Ground-state phase diagram of the Ising model on the chain

The infinite chain has a site at every integer x, and R is the distance between two sites. Each site has a spin σ = ±1, and H = Σ J σᵢσⱼ + Σ Y σᵢσⱼσₖσₗ, counting each pair once, with couplings labelled by symmetry class. Y acts on every image of the straight row −1, 0, 2, 3 (1 per site).

class | R² | example | pairs per site
1 | 1 | 0 to 1 | 1
3 | 9 | 0 to 3 | 1

Bound the ground-state energy per site, E₀, for all real J₁, J₃ and Y.

With spatial averages C = ⟨σᵢσⱼ⟩ and U = ⟨σᵢσⱼσₖσₗ⟩, the energy per site is E = J₁C₁ + J₃C₃ + YU. An inequality that holds in every state of a small cluster can be averaged over all the cluster's symmetry images. That makes it a linear constraint on these moments in any configuration, periodic or not. Below, a, b, c, … are the values on a cluster's sites, in order, and brackets give the classes of their pairs.

On the straight row a at −1, b at 0, c at 2, d at 3, add these lines, whose means follow the arrows:
  −(ab + cd) → −2C₁
  abcd → U
Over 2⁴ states the least sum is −1, so L₁ = 1 − 2C₁ + U ≥ 0.
On the sites of L₁, add:
  −(ac + bd) → −2C₃
  abcd → U
Over 2⁴ states the least sum is −1, so L₂ = 1 − 2C₃ + U ≥ 0.
On the sites of L₁, add:
  ac + bd → 2C₃
  abcd → U
Over 2⁴ states the least sum is −1, so L₃ = 1 + 2C₃ + U ≥ 0.
On the sites of L₁, add:
  ab + cd → 2C₁
  abcd → U
Over 2⁴ states the least sum is −1, so L₄ = 1 + 2C₁ + U ≥ 0.
On the straight row a at 2, b at 1, c at 0, d at −1 [ab, bc, cd in class 1; da in 3], one of a = b, b = c, c = d, d ≠ a must fail. Their failure rates obey 3(1 − C₁)/2 + (1 + C₃)/2 ≥ 1, or L₅ = 2 − 3C₁ + C₃ ≥ 0.
On the straight row a at 2, b at −1, c at 0, d at 1 [bc, cd, da in 1; ab in 3], one of a = b, b ≠ c, c ≠ d, d ≠ a must fail. Their failure rates obey (1 − C₃)/2 + 3(1 + C₁)/2 ≥ 1, or L₆ = 2 + 3C₁ − C₃ ≥ 0.

These, with the obvious 1 − U ≥ 0, enclose a polytope with 7 vertices. As E is linear, its least value at a vertex bounds E₀ from below.

vertex | k with Lₖ = 0 | C₁ | C₃ | U | E
I | 1, 2, 5 | 1 | 1 | 1 | J₁ + J₃ + Y
II | 3, 4, 6 | −1 | −1 | 1 | Y − J₁ − J₃
III | 2, 6 | −1/3 | 1 | 1 | (3J₃ + 3Y − J₁)/3
IV | 1, 2, 3, 4 | 0 | 0 | −1 | −Y
V | 3, 5 | 1/3 | −1 | 1 | (J₁ − 3J₃ + 3Y)/3
VI | 1, 3, 5 | 1/2 | −1/2 | 0 | (J₁ − J₃)/2
VII | 2, 4, 6 | −1/2 | 1/2 | 0 | (J₃ − J₁)/2

Periodic structures realize these:
I: σ = +1 everywhere.
II: σ = −1 only where x ≡ 0 mod 2 (2-site cell).
III: σ = +1 only where x ≡ 0 mod 3 (3-site cell).
IV: σ = −1 only where x ≡ 0, 1 mod 4 (4-site cell).
V: σ = −1 only where x ≡ 0, 1, 2 mod 6 (6-site cell).
VI: σ = −1 only where x ≡ 0, 1, 2, 3 mod 8 (8-site cell).
VII: σ = −1 only where x ≡ 0, 1, 3, 6 mod 8 (8-site cell).

As all 7 are realized, the bound is always exact. A realized vertex is a ground state wherever no adjacent vertex (in brackets) is lower:
I: J₁ ≤ 0 (III), J₁ + J₃ + 2Y ≤ 0 (IV), J₁ + 3J₃ ≤ 0 (V), J₁ + 3J₃ + 2Y ≤ 0 (VI).
II: J₁ + 3J₃ ≥ 0 (III), J₁ + J₃ ≥ 2Y (IV), J₁ ≥ 0 (V), J₁ + 3J₃ ≥ 2Y (VII).
III: J₁ ≥ 0 (I), J₁ + 3J₃ ≤ 0 (II), J₁ + 3J₃ + 6Y ≤ 0 (VII).
IV: J₁ + J₃ + 2Y ≥ 0 (I), 2Y ≥ J₁ + J₃ (II), J₁ + 2Y ≥ J₃ (VI), J₃ + 2Y ≥ J₁ (VII).
V: J₁ + 3J₃ ≥ 0 (I), J₁ ≤ 0 (II), J₁ + 3J₃ ≥ 6Y (VI).
VI: J₁ + 3J₃ + 2Y ≥ 0 (I), J₃ ≥ J₁ + 2Y (IV), 6Y ≥ J₁ + 3J₃ (V).
VII: 2Y ≥ J₁ + 3J₃ (II), J₁ + 3J₃ + 6Y ≥ 0 (III), J₁ ≥ J₃ + 2Y (IV).

The last table starts from the box in which each moment has its own range, and admits the Lₖ by cluster size. It counts the region's vertices and those that a structure realizes. The searches whose results were kept took 0.4 s.

inequalities | vertices | realized | relative volume
none | 8 | 2 | 3.60
up to 4 sites | 7 | 7 | 1.00